A vacancy with 15 nuclei, in a field

An electron spin 1/2 has H = 500 Sᶻ + Σ A S·I (model values, MHz) with 6 × ¹⁴N (I = 1, A = 60), 6 × ¹¹B (I = 3/2, A = 10) and 3 × ¹⁴N (I = 1, A = −12). Bound the lowest energy E at M = Sᶻ + Σ Iᶻ = −15/2, −1/2 and 11/2.

Bounds are rounded outwards (lower ones down, upper ones up), and the pieces' minima and the coefficients in Hψ/ψ are rounded down. Gains and percentages come from the printed bounds.

A star of bonds has no sign problem, so by Perron–Frobenius each group's total spin K is maximal in the lowest state, K = (6, 9, 3). Give each a piece A S·K + βSᶻ − μm, with m = Sᶻ + Kᶻ. These sum to H − μM if Σβ = 500 + 2μ, and then E ≥ μM + the sum of their minima. Their lower Breit–Rabi levels are −A/4 − μm − ½√(A²(K+½)² + 2Aβm + β²), or AK/2 ± β/2 − μm in the stretched states m = ±(K+½). With μ = 0, β = (429, 71, 0) gives E ≥ −408.473 − 83.334 − 18.000 = −509.807 at every M.

Barta's bound is E ≥ min Hψ/ψ for any ψ > 0, with the off-diagonal elements made negative. View a group as 2K qubits with n up, and take ψ = Π zⁿ. To the diagonal energy, flip-flops add −Σ|A|z(2K − n)/2 with the electron up, and −Σ|A|n/(2z) with it down.

M = −15/2. The basis state Sᶻ = −1/2, Kᶻ = (5, −9, −3) gives E ≤ −(500 + 60×5 − 10×9 + 12×3)/2 = −373. With μ = −16.9 the minima are:
  A = 60, β = 398.2, at m = 7/2: −15 + 59.15 − ½√(390² + 167244 + 398.2²) ≥ −301.505
  A = 10, β = 111, at m = −19/2 (stretched): 45 − 55.5 − 160.55 ≥ −171.050
  A = −12, β = −43, at m = −7/2 (stretched): −18 + 21.5 − 59.15 ≥ −55.650
So E ≥ −301.505 − 171.050 − 55.650 + 126.75 = −401.455. With z = (1.6, 0.12, 1), Hψ/ψ is at least:
  electron up, Σn = 10: −579.8 + 78n₁ + 5.6n₂, least at (0, 4, 6): −557.4
  electron down, Σn = 11: −43 − 48.75n₁ − 46.667n₂, least at (11, 0, 0): −579.25
So E ≥ −579.25 by Barta. Diagonalizing 119 states certifies [−401.205, −401.204], with ⟨Kᶻ⟩ ≈ (4.84, −8.90, −2.98).

M = −1/2. The basis state Sᶻ = −1/2, Kᶻ = (6, −3, −3) gives E ≤ −(500 + 60×6 − 10×3 + 12×3)/2 = −433. With μ = −5.5 the minima are:
  A = 60, β = 238, at m = 11/2: −15 + 30.25 − ½√(390² + 157080 + 238²) ≥ −287.167
  A = 10, β = 273, at m = −9/2: −2.5 − 24.75 − ½√(95² − 24570 + 273²) ≥ −148.684
  A = −12, β = −22, at m = −7/2 (stretched): −18 + 11 − 19.25 ≥ −26.250
So E ≥ −287.167 − 148.684 − 26.250 + 2.75 = −459.351. With z = (1.8, 1.7, 1), Hψ/ψ is at least:
  electron up, Σn = 17: −794 + 84n₁ + 13.5n₂, least at (0, 11, 6): −645.5
  electron down, Σn = 18: −43 − 46.667n₁ − 7.942n₂, least at (12, 6, 0): −650.656
So E ≥ −650.656 by Barta. Diagonalizing 181 states certifies [−450.50, −450.49], with ⟨Kᶻ⟩ ≈ (5.79, −2.84, −2.98).

M = 11/2. The basis state Sᶻ = −1/2, Kᶻ = (6, 3, −3) gives E ≤ −(500 + 60×6 + 10×3 + 12×3)/2 = −463. With μ = −4.4 the minima are:
  A = 60, β = 258, at m = 11/2: −15 + 24.2 − ½√(390² + 170280 + 258²) ≥ −302.627
  A = 10, β = 252, at m = 3/2: −2.5 + 6.6 − ½√(95² + 7560 + 252²) ≥ −137.400
  A = −12, β = −18.8, at m = −7/2 (stretched): −18 + 9.4 − 15.4 ≥ −24.000
So E ≥ −302.627 − 137.400 − 24.000 − 24.2 = −488.227. With z = (2, 6.8, 1), Hψ/ψ is at least:
  electron up, Σn = 23: −1325 + 90n₁ + 39n₂, least at (0, 17, 6): −662
  electron down, Σn = 24: −43 − 45n₁ − 5.736n₂, least at (12, 12, 0): −651.832
So E ≥ −662 by Barta. Diagonalizing 146 states certifies [−479.06, −479.05], with ⟨Kᶻ⟩ ≈ (5.86, 3.10, −2.98).

Each bound's distance from the upper end of E's enclosure, relative to that end's gain below the basis state. The last two bounds optimize a log ψ that is quadratic in the n's:
M | gain | pieces | Barta | quadratic, lower | quadratic, upper
−15/2 | 28.204 | 0.89% | 631% | −402.46 (4.5%) | −401.199 (0.018%)
−1/2 | 17.49 | 51% | 1144% | −462.75 (70%) | −450.28 (1.2%)
11/2 | 16.05 | 57% | 1140% | −489.63 (66%) | −478.94 (0.69%)